Bounds on the lowest ²Σ⁺ and ⁴Σ⁺ levels of CH₃⁶⁺ (line with spacings R, 2R and R, R = 1 bohr)

Three electrons move in the continuum around fixed nuclei: H(1), C, H(2) and H(3) lie on a line in that order, with spacings R, 2R and R, where R = 1. In atomic units Ĥ = h₁ + h₂ + h₃ + 1/r₁₂ + 1/r₁₃ + 1/r₂₃, with h = −∇²/2 − 1/r_H(1) − 6/r_C − 1/r_H(2) − 1/r_H(3). Energies omit the nuclear repulsion, 1/1 + 6/1 + 6/2 + 1/3 + 6/3 + 1/4 ≈ 12.583. The point group is C∞v, of whose rotations about the z axis only multiples of 45° are used to sort the states. In each of the sectors ²Σ⁺ (totally symmetric) and ⁴Σ⁺, the levels are E₀ ≤ E₁ ≤ …, with each multiplet counted once. Enclose E₀.

Bounds are rounded outwards (lower ones and ρ down, upper ones up). Percentage gaps come from the printed numbers.

The simplest bound unites the centres. With the hydrogen-like g_A = −∇²/2 − 9/r_A, h = (1/9)g_H(1) + (2/3)g_C + (1/9)g_H(2) + (1/9)g_H(3), so dropping the repulsion and filling each g's shells gives at least −91.125 for doublets (1s² 2s) and −60.75 for quartets (1s 2s 2p). The states of h below −2.42 are counted by the eigenvalues above 1 of its Birman–Schwinger kernel. Expanding that in 1540 Sturmians, with a bound on the rest, shows that eigenvalue number 19 is at most 0.962, so there are only 18: 8×σ + 4×π + δ. Gaussian orbitals |i⟩ approximate those, and 7×σ + 3×π + δ more allow for correlation. Bounds on their residuals prove h ≥ Σ eᵢ|i⟩⟨i| − 2.42(1 − P), where P projects on all 33. These are the main ones used below, with their radius about the centre of charge, their mean inverse distance from each kind of centre (which shows where they sit) and their e:

orbital | √⟨r²⟩ | ⟨1/r_H(1)⟩ | ⟨1/r_C⟩ | ⟨1/r_H(2)⟩ | ⟨1/r_H(3)⟩ | e
1σ | 0.532 | 1.00 | 6.00 | 0.50 | 0.33 | −19.840
2σ | 1.23 | 1.67 | 1.51 | 0.41 | 0.29 | −6.729
3σ | 0.937 | 0.65 | 1.50 | 0.66 | 0.40 | −6.173
1π | 0.990 | 0.87 | 1.55 | 0.48 | 0.33 | −6.165
4σ | 1.8 | 0.43 | 0.64 | 1.41 | 0.88 | −4.317
5σ | 1.8 | 1.10 | 0.86 | 0.46 | 0.36 | −3.640
1δ | 1.7 | 0.60 | 0.75 | 0.43 | 0.31 | −3.304

Without repulsion a configuration has its bare energy, the sum of its e. Bazley's projection restores part of the repulsion: by Cauchy–Schwarz, 1/r₁₂ is at least the operator that is (Q r₁₂ Q)⁻¹ on a set Q of orbital pairs and 0 elsewhere. One use of it is to split Ĥ into pairs, as half the sum of hᵢ + hⱼ + 2/rᵢⱼ. Each term is then above −24.212 (³Σ⁺) as a triplet and −33.178 (¹Σ⁺) as a singlet. That gives (3/4)(−24.212 − 33.178) ≥ −43.043 for doublets, which have on average 3/2 pairs of each kind, and (3/2)(−24.212) ≥ −36.318 for quartets, whose three pairs are all triplets. With the three projected repulsions kept together, a state with an electron outside P is only known to lie above the other two electrons' bound plus that electron's −2.42. That is a ceiling on the bounds, at −36.330 − 2.42 = −38.750 for doublets and −25.332 − 2.42 = −27.752 for quartets. With all pairs in Q, the sectors with the lowest bounds are:

sector | lowest configuration | bare | configurations | E₀ ≥
²Σ⁺ | (1σ)² 2σ | −19.840 − 19.840 − 6.729 = −46.409 | 2013 | −40.645
²Π | (1σ)² 1π | −19.840 − 19.840 − 6.165 = −45.845 | 2394 | −39.976
²Δ | (1σ)² 1δ | −19.840 − 19.840 − 3.304 = −42.984 | 1391 | ceiling
⁴Σ⁺ | 1σ 2σ 3σ | −19.840 − 6.729 − 6.173 = −32.742 | 827 | −29.733
⁴Π | 1σ 2σ 1π | −19.840 − 6.729 − 6.165 = −32.734 | 1120 | −29.376
⁴Σ⁻ | 1σ (1π)² | −19.840 − 6.165 − 6.165 = −32.170 | 507 | −28.693
⁴Δ | 1σ 2σ 1δ | −19.840 − 6.729 − 3.304 = −29.873 | 625 | ceiling
⁴Φ | 1σ 1π 1δ | −19.840 − 6.165 − 3.304 = −29.309 | 259 | ceiling

The next bare energies in ²Σ⁺ are (1σ)² 3σ at −45.853, (1σ)² 4σ at −43.997 and (1σ)² 5σ at −43.320. The next bare energies in ⁴Σ⁺ are 1σ 2σ 4σ at −30.886, 1σ 3σ 4σ at −30.330 and 1σ 2σ 5σ at −30.209. With Q limited to pairs of the lowest orbitals (45 s in all), the ceiling and the first two levels' bounds are:

orbitals | ²Σ⁺ ceiling | E₀ ≥ | E₁ ≥ | ⁴Σ⁺ ceiling | E₀ ≥ | E₁ ≥
2 | −39.332 | −43.086 | −41.411 | −28.434 | −31.645 | −30.332
3 | −39.274 | −41.368 | −41.172 | −28.426 | −29.979 | −29.786
5 | −39.269 | −41.361 | −41.167 | −27.888 | −29.979 | −29.786
7 | −39.261 | −41.339 | −40.982 | −27.873 | −29.948 | −28.830
12 | −39.247 | −41.282 | −40.964 | −27.844 | −29.912 | −28.801
18 | −39.233 | −41.265 | −40.933 | −27.842 | −29.892 | −28.774
25 | −39.142 | −41.111 | −40.803 | −27.795 | −29.812 | −28.713
33 | −38.750 | −40.645 | −40.361 | −27.752 | −29.733 | −28.654

For a normalized ψ of K symmetrized correlated Gaussians, λ = ⟨Ĥ⟩ is an upper bound and r = (Ĥ − λ)ψ is the residual. If λ < ρ ≤ E₁, then (Ĥ − E₀)(Ĥ − ρ) ≥ 0, which gives Temple's E₀ ≥ λ − ‖r‖²/(ρ − λ). Even with half its kinetic energy, h is certified to stay above −42. So with T the electrons' kinetic energy and any s > 0, Ĥ + c ≥ (T + s)/2 for c = 126 + s/2. Dividing the product by Ĥ + c discounts the residual's short wavelengths, and gives the weighted bound E₀ ≥ λ − μ(ρ + c)/(ρ − λ) for a certified μ ≥ 2⟨r|(T + s)⁻¹|r⟩. Both norms are rounded up far enough to cover the rounding of λ.

In ²Σ⁺, Lehmann's matrix form of both bounds treats two Ritz functions together, which only needs ρ ≤ E₂. Bazley's bound on that level is −39.479. With ρ = −39.48, s = 50 and c = 151, the bounds on E₀ are:

K | λ₀ | λ₁ | unweighted bound | weighted bound | seconds
16 | −40.249 | −39.931 | −757.4 | −73.665 | 1.3
32 | −40.327 | −40.037 | −418.3 | −53.717 | 4.2
64 | −40.355 | −40.078 | −209.5 | −43.809 | 15
128 | −40.363 | −40.087 | −116.3 | −40.881 | 53
256 | −40.364 | −40.089 | −89.8 | −40.447 | 210

⁴Σ⁺ has ρ = −28.654, s = 50 and c = 151:

K | λ | ‖r‖² | μ | Temple's bound | weighted bound | seconds
4 | −29.260 | 284 | 0.384 | −498.0 | −106.787 | 0.3
8 | −29.506 | 206 | 0.201 | −271.3 | −58.370 | 0.6
16 | −29.627 | 117 | 0.0703 | −149.9 | −38.467 | 1.5
32 | −29.682 | 77.9 | 0.0299 | −105.5 | −33.241 | 4.2
64 | −29.700 | 54.0 | 0.00983 | −81.4 | −30.850 | 14
128 | −29.705 | 32.6 | 0.00248 | −60.8 | −29.994 | 49
256 | −29.7063 | 14.9 | 0.000567 | −43.9 | −29.7723 | 180

In the last row ρ − λ = 1.0523, so the weighted bound subtracts 0.000567·122.346/1.0523 ≤ 0.0660.

Here are the lower bounds together. In brackets is each one's gap to the best upper bound, relative to the ionization energy (the ion's ground energy, from a separate trial function, less this level's upper bound: −36.075 + 40.364 = 4.289 for ²Σ⁺) and the mean electron repulsion (2.770 for ⁴Σ⁺).

method | ²Σ⁺ | ⁴Σ⁺
united centres | −91.125 (1184%) | −60.75 (1121%)
bare | −46.409 (141%) | −32.742 (110%)
pairs | −43.043 (62%) | −36.318 (239%)
Bazley, 33 orbitals | −40.645 (6.6%) | −29.733 (0.96%)
Temple | −89.8 (1153%) | −43.9 (512%)
weighted | −40.447 (1.9%) | −29.7723 (2.4%)
E₀ ∈ | [−40.447, −40.364] | [−29.733, −29.7063]

⁴Σ⁺ − ²Σ⁺ is in [10.631, 10.7407], and the first row whose bound on ⁴Σ⁺ proves that order is "bare". Adding at least 12.583 for the centres puts ²Σ⁺ above −27.864, at least 4.983 above separated ground-state C⁴⁺ + H + H⁺ + H⁺ (at most −(6 − 5/16)² − 1/2 ≤ −32.847, by a screened 1s² trial function). Adding at least 12.583 for the centres puts ⁴Σ⁺ above −17.150, at least 1.850 above separated ground-state C⁵⁺ + H + H + H⁺ (−18 − 1/2 − 1/2 = −19). The lowest doublet is ²Σ⁺, as the same methods give ²Π ≥ −39.976 and at least −38.750 in every other sector. The lowest quartet is ⁴Σ⁺, as the same methods give ⁴Π ≥ −29.376, ⁴Σ⁻ ≥ −28.693 and at least −27.752 in every other sector. The last trial functions have these means, which are not bounds (Σ runs over the electrons or their pairs, and equivalent centres are averaged):

state | kinetic energy | r₁₂ | Σ1/rᵢⱼ | Σ1/r_H(1) | Σ1/r_C | Σ1/r_H(2) | Σ1/r_H(3)
²Σ⁺ | 35.437 | 0.873 | 5.608 | 3.679 | 12.572 | 1.366 | 0.934
⁴Σ⁺ | 24.392 | 1.38 | 2.770 | 3.275 | 8.471 | 1.692 | 1.074